Blume–Capel model on the rectangular lattice, with J₁, J₂, J₃, h and D

The infinite rectangular lattice consists of the integer points (x, y), with metric R² = x² + 2y². Each site has a spin S = 0 or ±1, and H = Σ J SᵢSⱼ + Σ D Sᵢ² − Σ h Sᵢ, counting each pair once, with couplings labelled by symmetry class.

class | R² | example | pairs per site
1 | 1 | (0,0) to (1,0) | 1
2 | 2 | (0,0) to (0,1) | 1
3 | 3 | (0,0) to (1,1) | 2

Bound the ground-state energy per site, E₀, for (J₁, J₂, J₃, h, D) = (−3, −1, 2, 3, 3), (5, 4, 1, 14, 5), (4, 4, 2, 3, 4), (5, 4, 3, 12, 7), (5, 3, 1, 11, 4), (3, 3, 2, 12, 1) and (4, −1, 1, 1, 2).

With spatial averages M = ⟨S⟩, Q = ⟨S²⟩ and C = ⟨SᵢSⱼ⟩, the energy per site is E = J₁C₁ + J₂C₂ + 2J₃C₃ − hM + DQ. An inequality that holds in every state of a small cluster can be averaged over all the cluster's symmetry images. That makes it a linear constraint on these moments in any configuration, periodic or not. Below, a, b, c, … are the values on a cluster's sites, in order, and brackets give the classes of their pairs. Each step adds a constraint that the last optimum violates, and minimizes E again. The steps were picked from a wider search, with the final certificate known.

For (−3, −1, 2, 3, 3), E = −3M + 3Q − 3C₁ − C₂ + 4C₃. Term by term, E ≥ −11 at the moments (M, Q, C₁, C₂, C₃) = (1, 0, 1, 1, −1).
On the site a (0,0), the integer N = a has ⟨N⟩ = M and ⟨N²⟩ = Q, so N(N−1) ≥ 0 gives L₁ = −M + Q ≥ 0. It was −1 at the last optimum; now linear programming gives E ≥ −8 at (1, 1, 1, 1, −1).
On (0,0), (1,1) [in class 3], (a+b)(a+b−1) ≥ 0 gives L₂ = −M + Q + C₃ ≥ 0. It was −1; now E ≥ −5 at (0, 1, 1, 1, −1).
On the right triangle a (0,0), b (1,0), c (0,1) [ab in class 1; ac in 2; bc in 3], (2b+c−a)(2b+c−a+1) ≥ 0 gives L₃ = M + 3Q − 2C₁ − C₂ + 2C₃ ≥ 0. It was −2; now E ≥ −13/3 at (2/3, 1, 1, 1, −1/3).
On the sites of L₂, −a − b + ab ≥ −1 in all 3² states, so L₄ = 1 − 2M + C₃ ≥ 0. It was −2/3; now E ≥ −3 at (5/8, 5/8, 1, 1, 1/4).
The certificate is E + 3 = L₃ + 2L₄ + (1 − C₁), in which no term is negative. From above, a search of periodic cells suggests S = −1 where y ≡ 0 mod 2; otherwise S = +1 (2-site cell). Per cell SᵢSⱼ sums to 2 over 2, −2 over 2 and −4 over 4 pairs, and the moments are (0, 1, 1, −1, −1), so E₀ = −3.
Relative to the ordering energy (a uniformly random configuration’s energy minus this one’s), 2 + 3 = 5, the gap went 160%, 100%, 40%, 27%, 0, and dropping one constraint reopens it to 40% (L₃) or 27% (L₄). The simpler choice of S = +1 everywhere has moments (1, 1, 1, 1, 1), so the certificate's nonzero term is L₃ = 3, and it lies 3 above the lower bound.

For (5, 4, 1, 14, 5), E = −14M + 5Q + 5C₁ + 4C₂ + 2C₃. With L₁ to L₄, E ≥ −16 at (1, 1, −1, −1, 1).
On (0,0), (1,0) [in class 1], (a+b−1)(a+b−2) ≥ 0 gives L₅ = 1 − 3M + Q + C₁ ≥ 0. It was −2; now E ≥ −39/4 at (1/4, 3/4, −1, −1, −1/2).
On (0,0), (0,1) [in class 2], (a+b)(a+b−1) ≥ 0 gives L₆ = −M + Q + C₂ ≥ 0. It was −1/2; now E ≥ −8 at (1/3, 1, −1, −2/3, −1/3).
On the sites of L₅, (a+b)(a+b−1) ≥ 0 gives L₇ = −M + Q + C₁ ≥ 0. It was −1/3; now E ≥ −13/2 at (1/2, 1, −1/2, −1/2, 0).
On the sites of L₅, −a − b + ab ≥ −1 in all 3² states, so L₈ = 1 − 2M + C₁ ≥ 0. It was −1/2; now E ≥ −6 at (0, 1, −1, −1, −1).
On the sites of L₃, (a+b+c−1)(a+b+c−2) ≥ 0 gives L₉ = 2 − 9M + 3Q + 2C₁ + 2C₂ + 2C₃ ≥ 0. It was −1; now E ≥ −5 at (0, 1, −1, −1, −1/2).
On the sites of L₃, −5a − 3b − 3c + 3a² + b² + c² + 4ab + 4ac + 2bc ≥ −2 in all 3³ states, so L₁₀ = 2 − 11M + 5Q + 4C₁ + 4C₂ + 2C₃ ≥ 0. It was −2; now E ≥ −7/2 at (1/2, 1/2, 0, 0, 1/2).
The certificate is E + 7/2 = (1/2)L₆ + (3/2)L₈ + (1/4)L₉ + (3/4)L₁₀. Take S = +1 where x + y ≡ 0 mod 2; otherwise S = 0 (2-site cell). Per cell SᵢSⱼ sums to 0 over 2, 0 over 2 and 2 over 4 pairs, which matches the optimum, so E₀ = −7/2.
Relative to the ordering energy, 10/3 + 7/2 = 41/6, the gap went 183%, 91%, 66%, 44%, 37%, 22%, 0, and dropping one constraint reopens it to 3.1% (L₆), 7.3% (L₈), 2.4% (L₉) or 22% (L₁₀). For general couplings the multipliers are D − J₂ − J₃ on L₁, (2J₂ + h − 2J₁ − 6J₃ − D)/2 on L₆, (h − 6J₃ − D)/2 on L₈, (2J₃ + h − 2J₁ − D)/4 on L₉ and (2J₁ + 2J₃ − h + D)/4 on L₁₀. Varying h alone, the proof holds for 13 ≤ h ≤ 17. Below 13 the structure is beaten by S = −1 at (0,0); S = 0 at (1,1); otherwise S = +1, with periods (2,0), (0,2) (4-site cell), with moments (1/4, 3/4, −1/2, −1/2, 1/2).

For (4, 4, 2, 3, 4), E = −3M + 4Q + 4C₁ + 4C₂ + 4C₃. With L₁ to L₁₀, E ≥ −9 at (−1, 0, −1, −1, −1).
On the sites of L₅, (a+b)(a+b+1) ≥ 0 gives L₁₁ = M + Q + C₁ ≥ 0. It was −2; now E ≥ −33/5 at (−1/5, 1, −4/5, −1, −1).
On the sites of L₃, (a+b+c)(a+b+c−1) ≥ 0 gives L₁₂ = −3M + 3Q + 2C₁ + 2C₂ + 2C₃ ≥ 0. It was −2; now E ≥ −19/5 at (−3/5, 1, −2/5, −1, −1).
On the sites of L₃, (a+b+c)(a+b+c+1) ≥ 0 gives L₁₃ = 3M + 3Q + 2C₁ + 2C₂ + 2C₃ ≥ 0. It was −18/5; now E ≥ −2 at (0, 1, −1, −1, 1/2).
On the sites of L₃, ab + ac + bc ≥ −1 in all 3³ states, so L₁₄ = 1 + C₁ + C₂ + C₃ ≥ 0. It was −1/2; now E ≥ −4/3 at (0, 2/3, −2/3, −2/3, 1/3).
On the rectangle a (0,0), b (1,0), c (0,1), d (1,1) [ab, cd in 1; ac, bd in 2; ad, bc in 3], N = a+b+c+d has ⟨N⟩ = 4M and ⟨N²⟩ = 4Q + 4C₁ + 4C₂ + 4C₃, so N(N−1) ≥ 0 gives L₁₅ = −M + Q + C₁ + C₂ + C₃ ≥ 0. It was −1/3; now E ≥ −1/6 at (−1/6, 5/6, −2/3, −1, 2/3).
On the sites of L₁₅, N = a+b+c+d has ⟨N⟩ = 4M and ⟨N²⟩ = 4Q + 4C₁ + 4C₂ + 4C₃, so N(N+1) ≥ 0 gives L₁₆ = M + Q + C₁ + C₂ + C₃ ≥ 0. It was −1/3; now E ≥ 0 at (0, 0, 0, 0, 0).
The certificate is E = (7/2)L₁₅ + (1/2)L₁₆. Take S = −1 where y ≡ 0 mod 2; otherwise S = +1 (2-site cell). Per cell SᵢSⱼ sums to 2 over 2, −2 over 2 and −4 over 4 pairs, and the moments are (0, 1, 1, −1, −1), so E₀ = 0.
Relative to the ordering energy, 8/3, the gap went 338%, 248%, 143%, 75%, 50%, 6.3%, 0, and dropping one constraint reopens it to 44% (L₁₅) or 6.3% (L₁₆). The simpler choice of S = +1 everywhere has moments (1, 1, 1, 1, 1), so the certificate's nonzero terms are L₁₅ = 3 and L₁₆ = 5, and it lies (7/2)·3 + (1/2)·5 = 13 above the lower bound.

For (5, 4, 3, 12, 7), E = −12M + 7Q + 5C₁ + 4C₂ + 6C₃. With L₁ to L₁₆, E ≥ −15/8 at (3/8, 5/8, −1/4, 1/4, −1/4).
On the sites of L₁₅, N = a+b+c+d has ⟨N⟩ = 4M and ⟨N²⟩ = 4Q + 4C₁ + 4C₂ + 4C₃, so (N−1)(N−2) ≥ 0 gives L₁₇ = 1 − 6M + 2Q + 2C₁ + 2C₂ + 2C₃ ≥ 0. It was −1/2; now E ≥ −5/4 at (1/4, 1/4, 0, 0, 0).
The certificate is E + 5/4 = 2L₂ + L₇ + (3/2)L₁₅ + (5/4)L₁₇. Take S = −1 at (0,0); S = 0 at (0,1); otherwise S = +1, with periods (2,0), (0,2) (4-site cell). Per cell SᵢSⱼ sums to −2 over 4, 2 over 4 and −4 over 8 pairs, and the moments are (1/4, 3/4, −1/2, 1/2, −1/2), so E₀ = −5/4.
Relative to the ordering energy, 14/3 + 5/4 = 71/12, the gap went 11%, 0, and dropping one constraint reopens it to 14% (L₂), 8.5% (L₇), 6.3% (L₁₅) or 11% (L₁₇). The simpler choice of S = +1 where x ≡ 0 mod 2; otherwise S = 0 (2-site cell) has moments (1/2, 1/2, 0, 1/2, 0), so the certificate's nonzero term is L₁₅ = 1/2, and it lies (3/2)·(1/2) = 3/4 above the lower bound.

For (5, 3, 1, 11, 4), E = −11M + 4Q + 5C₁ + 3C₂ + 2C₃. With L₁ to L₁₇, E ≥ −11/4 at (1/4, 3/4, −1/2, −1/2, 1/2).
The certificate is E + 11/4 = L₆ + L₇ + 2L₈ + (1/2)L₁₅ + (3/4)L₁₇. Take S = −1 at (0,0); S = 0 at (1,1); otherwise S = +1, with periods (2,0), (0,2) (4-site cell). Per cell SᵢSⱼ sums to −2 over 4, −2 over 4 and 4 over 8 pairs, which matches the optimum, so E₀ = −11/4.
Relative to the ordering energy, 8/3 + 11/4 = 65/12, dropping one constraint reopens the gap to 4.6% (L₇), 9.2% (L₈), 2.3% (L₁₅) or 2.3% (L₁₇). Dropping just L₆ costs nothing. As C₂ = −1/2 + L₆ − L₇ + L₈ + L₁₅ − (1/2)L₁₇, any configuration within ε of E₀ has −1/2 − ε ≤ C₂ ≤ −1/2 + 2ε.

For (3, 3, 2, 12, 1), E = −12M + Q + 3C₁ + 3C₂ + 4C₃. With L₁ to L₁₇, E ≥ −31/6 at (2/3, 1, 1/3, −1/6, 1/3).
On the sites of L₆, −a − b + ab ≥ −1 in all 3² states, so L₁₈ = 1 − 2M + C₂ ≥ 0. It was −1/2; now E ≥ −5 at (1/2, 1, 0, 0, 0).
The certificate is E + 5 = (4/3)L₄ + (1/3)L₈ + (4/3)L₁₇ + (1/3)L₁₈ + (5/3)(1 − Q). Take S = −1 where 2x + y ≡ 0 mod 4; otherwise S = +1 (4-site cell). Per cell SᵢSⱼ sums to 0 over 4, 0 over 4 and 0 over 8 pairs, which matches the optimum, so E₀ = −5.
Relative to the ordering energy, 2/3 + 5 = 17/3, the gap went 2.9%, 0, and dropping one constraint reopens it to 15% (L₄), 2.2% (L₈), 14% (L₁₇) or 2.9% (L₁₈). For general couplings the multipliers are (2J₃ + h − 2J₁ − 2J₂)/3 on L₄, (J₁ − 2J₂ − 4J₃ + h)/3 on L₈, (2J₁ + 2J₂ + 4J₃ − h)/6 on L₁₇, (J₂ + h − 2J₁ − 4J₃)/3 on L₁₈ and (2J₁ + 2J₂ + 4J₃ − h − 3D)/3 on (1 − Q). Varying h alone, the proof holds for 11 ≤ h ≤ 17.

For (4, −1, 1, 1, 2), E = −M + 2Q + 4C₁ − C₂ + 2C₃. With L₁ to L₁₈, E ≥ −5 at (0, 1, −1, 1, −1).
The certificate is E + 5 = (3/2)L₂ + (1/2)L₁₁ + (7/2)(1 + C₁) + (1 − C₂) + (1/2)(1 + C₃). Take S = −1 where x ≡ 0 mod 2; otherwise S = +1 (2-site cell). Per cell SᵢSⱼ sums to −2 over 2, 2 over 2 and −4 over 4 pairs, which matches the optimum, so E₀ = −5.
For general couplings the multipliers are (h + D)/2 on L₂, (D − h)/2 on L₁₁, (2J₁ + h − D)/2 on (1 + C₁), −J₂ on (1 − C₂) and (4J₃ − h − D)/2 on (1 + C₃). Varying h alone, the proof holds for −2 ≤ h ≤ 2.

The searches whose results were kept took 0.2 s.